Order of two Bloch levels at Γ in an orthorhombic lattice with space group Pcc2

A particle in the infinite continuum has H = −∇² + V, with

V = 0.8 C₁ − 0.8 C₂ + C₃ − 1.5 C₄
C₁ = cos y
C₂ = sin 2z
C₃ = cos x cos y
C₄ = sin x sin y sin z

The coordinates are the phases bᵢ·r of the cell's reciprocal basis, so ∇² = ∂x² + 1.5∂y² + 0.5∂z², with energies in units of ħ²b₁²/2m. Reciprocal vectors G = (h, j, l) have integer entries, and |G|² = h² + 1.5j² + 0.5l².

At Bloch vector k = (0, 0, 0), sector A is even under (x, y, z) → (−x, y, z + π) and (x, −y, z + π). Sector B is even under (x, −y, z + π), and odd under (−x, y, z + π). Bound their lowest levels, E_A and E_B, and Δ = E_B − E_A.

Bounds are rounded outwards (lower ones down, upper ones up). Percentages, and bounds on Δ for this V, come from the printed numbers.

Term by term V ≥ −(0.8×1 + 0.8×1 + 1×1 + 1.5×1) = −4.1, and subdividing the cell proves V ≥ v = −2.61.

Sector A has symmetrized waves of kinetic energy 0, 1, 1.5, …, of which ten are needed.

function | kinetic energy t | mean square
f₁ = 1 | 0 | 1
f₂ = cos x | 1 | 1/2
f₃ = cos y | 1.5 | 1/2
f₄ = sin 2z | 2 | 1/2
f₅ = cos x cos y | 2.5 | 1/4
f₆ = sin x sin y sin z | 3 | 1/8
f₇ = cos y sin 2z | 3.5 | 1/4
f₈ = cos 2y | 6 | 1/2
f₉ = cos x cos 2y | 7 | 1/4
f₁₀ = sin x sin 2y sin z | 7.5 | 1/8

C₁f₁ = f₃
C₂f₁ = f₄
C₃f₁ = f₅
C₄f₁ = f₆
Vf₁ = 0.8 f₃ − 0.8 f₄ + f₅ − 1.5 f₆
C₁f₃ = (1/2) f₁ + (1/2) f₈
C₂f₃ = f₇
C₃f₃ = (1/2) f₂ + (1/2) f₉
C₄f₃ = (1/2) f₁₀
Vf₃ = 0.4 f₁ + 0.5 f₂ − 0.8 f₇ + 0.4 f₈ + 0.5 f₉ − 0.75 f₁₀

So f₁ has energy θ = 0, and squared couplings (after normalization) w₃ = 0.8²/2 = 0.32, w₄ = 0.8²/2 = 0.32, w₅ = 1²/4 = 0.25 and w₆ = 1.5²/8 = 0.28125. Orthogonal to f₁ and f₃, H ≥ t + v ≥ 1 − 2.61 = −1.61. So E = −1.71 is a lower bound if the Schur complement of H − E on f₁ and f₃ is nonnegative. Each other function lowers that by at most the product of its couplings over t + v − E, which leaves [[a, b], [b, c]], with
a = 1.71 − 0.32/1.1 − 0.25/1.6 − 0.28125/2.1 ≥ 1.128
c = 1.605 − 0.125/0.1 − 0.16/2.6 − 0.08/5.1 − 0.0625/6.1 − 0.0703125/6.6 ≥ 0.256
b = 0.4
As a > 0 and ac ≥ b², E_A ≥ −1.71. From above, f₁ + u f₃ has energy (0.8 u + 0.75 u²)/(1 + 0.5 u²), and u = −0.47 gives E_A ≤ −0.18.

Sector B starts at t = 1, 2, 2, …, of which 13 are needed.

function | t | mean square
g₁ = sin x | 1 | 1/2
g₂ = sin y sin z | 2 | 1/4
g₃ = sin y cos z | 2 | 1/4
g₄ = sin x cos y | 2.5 | 1/4
g₅ = sin x sin 2z | 3 | 1/4
g₆ = sin x cos 2z | 3 | 1/4
g₇ = sin 2x cos y | 5.5 | 1/4
g₈ = cos 2x sin y sin z | 6 | 1/8
g₉ = sin y cos 3z | 6 | 1/4
g₁₀ = sin 2y sin z | 6.5 | 1/4
g₁₁ = sin x cos 2y | 7 | 1/4
g₁₂ = cos x sin 2y sin z | 7.5 | 1/8
g₁₃ = sin x cos 2y cos 2z | 9 | 1/8

C₁g₁ = g₄
C₂g₁ = g₅
C₃g₁ = (1/2) g₇
C₄g₁ = (1/2) g₂ − (1/2) g₈
Vg₁ = −0.75 g₂ + 0.8 g₄ − 0.8 g₅ + 0.5 g₇ + 0.75 g₈
C₁g₂ = (1/2) g₁₀
C₂g₂ = (1/2) g₃ − (1/2) g₉
C₃g₂ = (1/2) g₁₂
C₄g₂ = (1/4) g₁ − (1/4) g₆ − (1/4) g₁₁ + (1/4) g₁₃
Vg₂ = −0.375 g₁ − 0.4 g₃ + 0.375 g₆ + 0.4 g₉ + 0.4 g₁₀ + 0.375 g₁₁ + 0.5 g₁₂ − 0.375 g₁₃

Here θ = 1, and w₂ = 0.75²/2 = 0.28125, w₄ = 0.8²/2 = 0.32, w₅ = 0.8²/2 = 0.32, w₇ = 0.5²/2 = 0.125 and w₈ = 0.75²/4 = 0.140625. Keeping g₁ and g₂, with E = −0.69 below 2 − 2.61:
a = 1.69 − 0.32/0.58 − 0.32/1.08 − 0.125/3.58 − 0.140625/4.08 ≥ 0.772
c = 1.345 − 0.08/0.08 − 0.0703125/1.08 − 0.08/4.08 − 0.08/4.58 − 0.0703125/5.08 − 0.0625/5.58 − (9/256)/7.08 ≥ 0.212
b = −0.375
As a > 0 and ac ≥ b², E_B ≥ −0.69. From above, g₁ + u g₂ has energy (1 − 0.75 u + u²)/(1 + 0.5 u²), and u = 0.61 gives E_B ≤ 0.78.

So far −0.51 ≤ Δ ≤ 2.49, which leaves the order open. Now let P project on a sector's n functions of least kinetic energy, listed above or not. Ritz's upper bound ignores the rest. Schur's lower bound keeps the couplings to them, but lowers V to −2.61 among them. Aronszajn's lowers W = V + 2.61 ≥ 0 to WP(PWP)⁻¹PW, and also bounds the second level, which Temple's inequality needs.

sector | n | Ritz (upper) | Schur | Aronszajn | Temple | (upper − best lower)/splitting | time
A | 1 | 0.00 | −1.62 | −1.62 | no bound | 171% | 3 ms
A | 3 | −0.21 | −1.19 | −1.02 | no bound | 85% | 4 ms
A | 10 | −0.505 | −0.641 | −0.597 | −0.792 | 9.7% | 3 ms
A | 24 | −0.552 | −0.564 | −0.563 | −0.620 | 1.2% | 5 ms
A | 53 | −0.56029 | −0.56062 | −0.56061 | −0.56384 | 0.034% | 9 ms
A | 117 | −0.5605546 | −0.5605581 | −0.5605581 | −0.5606236 | 0.00037% | 24 ms
B | 1 | 1.00 | −0.87 | −0.69 | no bound | 178% | 4 ms
B | 3 | 0.75 | −0.49 | −0.31 | no bound | 112% | 3 ms
B | 8 | 0.49 | 0.30 | 0.33 | −0.07 | 17% | 4 ms
B | 18 | 0.412 | 0.376 | 0.380 | 0.278 | 3.4% | 4 ms
B | 42 | 0.38983 | 0.38912 | 0.38915 | 0.38322 | 0.072% | 7 ms
B | 95 | 0.389262 | 0.389246 | 0.389247 | 0.389039 | 0.0016% | 19 ms

Hence 0.9498016 ≤ Δ ≤ 0.9498201, and A is lower. Among all the levels at this k (uncertified), E_A is band 1 and E_B is band 3.

First-order perturbation theory gives Δ = 1. Second order gives 0 − 0.32/1.5 − 0.32/2 − 0.25/2.5 − 0.28125/3 ≈ −0.5671 for A, which is provably too low, by about 0.69% of |Δ|. For B it gives 1 − 0.28125/1 − 0.32/1.5 − 0.32/2 − 0.125/4.5 − 0.140625/5 ≈ 0.2895, which is provably too low, by about 11% of |Δ|.

With λV in place of V, the two unrounded second-order sums predict Δ ≈ 1 − 0.1434 λ².

λ | predicted | certified Δ
−1 | 0.857 | [0.949, 0.950]
0.25 | 0.991 | [0.991, 0.992]
0.5 | 0.964 | [0.972, 0.973]
1 | 0.857 | [0.949, 0.950]
2 | 0.426 | [1.04, 1.05]
4 | −1.29 | [1.39, 1.40]